Ising tree of six spins with a staggered mode

With Pauli matrices X, Y, Z, and no cut-off on the quanta, whose energy is the unit,
H = h + a†a + gV(a + a†), g = 0.3,
h = 0.5(Z₁ + Z₂ + Z₃ + Z₄ + Z₅ + Z₆) + 0.25(Z₁Z₂ + Z₂Z₃ + Z₂Z₆ + Z₃Z₄ + Z₄Z₅),
V = X₁ − X₂ + X₃ − X₄ + X₅ + X₆.
Enclose the lowest energy E.

Bounds, which may include a small safety margin, are rounded outwards (lower ones down, upper ones up). Gaps come from the printed numbers.

h has the lowest level −2.250. With |A|² = A†A, dropping |a + gV|² leaves h − 0.09V² ≥ −3.913, where
V² = 6 − 2(X₁X₂ − X₁X₃ + X₁X₄ − X₁X₅ − X₁X₆ + X₂X₃ − X₂X₄ + X₂X₅ + X₂X₆ + X₃X₄ − X₃X₅ − X₃X₆ + X₄X₅ + X₄X₆ − X₅X₆).
The bound ignores the commutators
C = [h, V] = i(Y₁ − Y₂ + Y₃ − Y₄ + Y₅ + Y₆) + 0.5i(Y₁Z₂ − Z₁Y₂ − Y₂Z₃ + Z₂Y₃ − Y₂Z₆ + Z₂Y₆ + Y₃Z₄ − Z₃Y₄ − Y₄Z₅ + Z₄Y₅),
D = [V, C] = −2(Z₁ + Z₂ + Z₃ + Z₄ + Z₅ + Z₆) − 2(Y₁Y₂ + Z₁Z₂ + Y₂Y₃ + Z₂Z₃ + Y₂Y₆ + Z₂Z₆ + Y₃Y₄ + Z₃Z₄ + Y₄Y₅ + Z₄Z₅),
C†C = 8.5 + Z₁ + Z₅ + Z₆ + 3Z₂ + 2(Z₃ + Z₄) − 0.5(X₁X₂ − Z₁Z₃ − Z₁Z₆ + X₂X₃ − Z₂Z₄ + X₂X₆ + X₃X₄ − Z₃Z₅ − Z₃Z₆ + X₄X₅) − 2(Y₁Y₂ + Y₁Y₄ − Y₁Y₅ + Y₂Y₃ + Y₂Y₅ + Y₂Y₆ + Y₃Y₄ + Y₄Y₅ + Y₄Y₆ − Y₅Y₆) + 2.5(Y₁Y₃ + Y₁Y₆ + Y₂Y₄ + Y₃Y₅ + Y₃Y₆) − Y₁Y₂Z₃ − Z₁Y₂Y₃ − Y₁Z₂Y₄ + Z₁Y₂Y₄ + Y₁Z₂Y₅ − Z₁Y₂Y₅ − Y₁Y₂Z₆ − Z₁Y₂Y₆ + Y₁Y₃Z₄ − Y₁Z₃Y₄ − Y₁Y₄Z₅ + Y₁Z₄Y₅ − Y₂Y₃Z₄ − Z₂Y₃Y₄ − Y₂Z₃Y₅ + Z₂Y₃Y₅ − Y₂Y₃Z₆ − Y₂Z₃Y₆ + Y₂Y₄Z₅ − Y₂Z₄Y₅ + Y₂Y₄Z₆ − Z₂Y₄Y₆ − Y₂Y₅Z₆ + Z₂Y₅Y₆ − Y₃Y₄Z₅ − Z₃Y₄Y₅ + Y₃Z₄Y₆ − Z₃Y₄Y₆ − Y₄Z₅Y₆ + Z₄Y₅Y₆ + 2(Y₁Z₂Y₃ + Y₁Z₂Y₆ + Y₂Z₃Y₄ + Z₂Y₃Y₆ + Y₃Z₄Y₅) + 0.5(Y₁Z₂Y₃Z₄ − Y₁Z₂Z₃Y₄ − Z₁Y₂Y₃Z₄ + Z₁Y₂Z₃Y₄ − Y₁Z₂Y₄Z₅ + Y₁Z₂Z₄Y₅ + Z₁Y₂Y₄Z₅ − Z₁Y₂Z₄Y₅ + Y₂Z₃Y₄Z₅ − Y₂Z₃Z₄Y₅ − Z₂Y₃Y₄Z₅ + Z₂Y₃Z₄Y₅ − Y₂Y₃Z₄Z₆ + Y₂Z₃Y₄Z₆ + Z₂Y₃Z₄Y₆ − Z₂Z₃Y₄Y₆ + Y₂Y₄Z₅Z₆ − Y₂Z₄Y₅Z₆ − Z₂Y₄Z₅Y₆ + Z₂Z₄Y₅Y₆).

Eigenstates have ⟨[H, Va]⟩ = ⟨(C − V)a − gV²⟩ = 0. Adding cg times this and its adjoint turns the square into |a + g(1 − c)V − gcC|², and leaves h − g²[(1 + c²)V² − c(1 − c)D + c²C†C]. Its lowest level, a lower bound on E for any c, is at least −3.903 at c = 0.02, −3.898 at 0.03, −3.893 at 0.05, −3.894 at 0.1 and −3.920 at 0.15 (near the best of eleven values tried, 30 ms in all). For c = 0.05 the operator is
h − 0.090225V² + 0.004275D − 0.000225C†C.

The adiabatic bound works with the coordinate q = (a + a†)/2 instead. The zero-point energy of an oscillator of frequency κ gives a†a ≥ (1 − κ²)q² − (1 − κ)/2, and what is left can be minimized at each q. The lowest level of h + 0.6qV is concave in q, so it lies above its chords, and its slope is at most 3.6 in size. At q = 0, ±0.4, …, ±2.4 it is at least −2.251, −2.798, −3.828, −5.059, −6.368, −7.717, −9.09. With κ = 0.1 the worst piece is −0.972 − 3.3725q + 0.99q² − 0.45, at q ≈ 1.703, so E ≥ −4.295. A finer and wider grid gives −4.291 at κ = 0.1, and a coherent state at q = 1.7 gives E ≤ −3.811.

Ritz gives −2.667 with 1 quantum, −3.076 with 2, −3.576 with 4, −3.823 with 8 and −3.8351098 with 16. From below, E ≥ x if every 64×64 pivot Fₙ = h + n − x − (n + 1)g²VFₙ₊₁⁻¹V is positive, where a completed square shows Fₙ ≥ n/2 for large n. With that and Ritz at 27 quanta, E is in [−3.8351101, −3.8351100] (0.1 s). Relative to the shift from h's level (≈ 1.59) the gaps are 4.9% (square), 3.6% (commutator) and 29% (adiabatic).

uncertified means | h | V² | D | C†C
lowest level at c = 0 | −1.17 | 30.45 | 6.99 | 7.60
at c = 0.05 | −1.15 | 30.74 | 6.60 | 7.57
Ritz state, with ⟨a†a⟩ ≈ 2.8 | −1.05 | 31.49 | 5.31 | 8.56

As g varies, with the lower bounds on the left:
g | square | commutator (c) | adiabatic (κ) | E | coherent state
0.075 | −2.286 | −2.280 (0.2) | −2.362 (0.85) | [−2.272, −2.271] | −2.256
0.15 | −2.421 | −2.398 (0.2) | −2.580 (0.55) | [−2.363, −2.362] | −2.293
0.225 | −2.850 | −2.825 (0.1) | −3.143 (0.2) | [−2.753, −2.752] | −2.691
0.3 | −3.913 | −3.893 (0.05) | −4.291 (0.1) | [−3.836, −3.835] | −3.811
0.45 | −7.643 | −7.631 (0.03) | −8.078 (0.05) | [−7.593, −7.592] | −7.582
0.6 | −13.173 | −13.165 (0.02) | −13.637 (0) | [−13.140, −13.139] | −13.130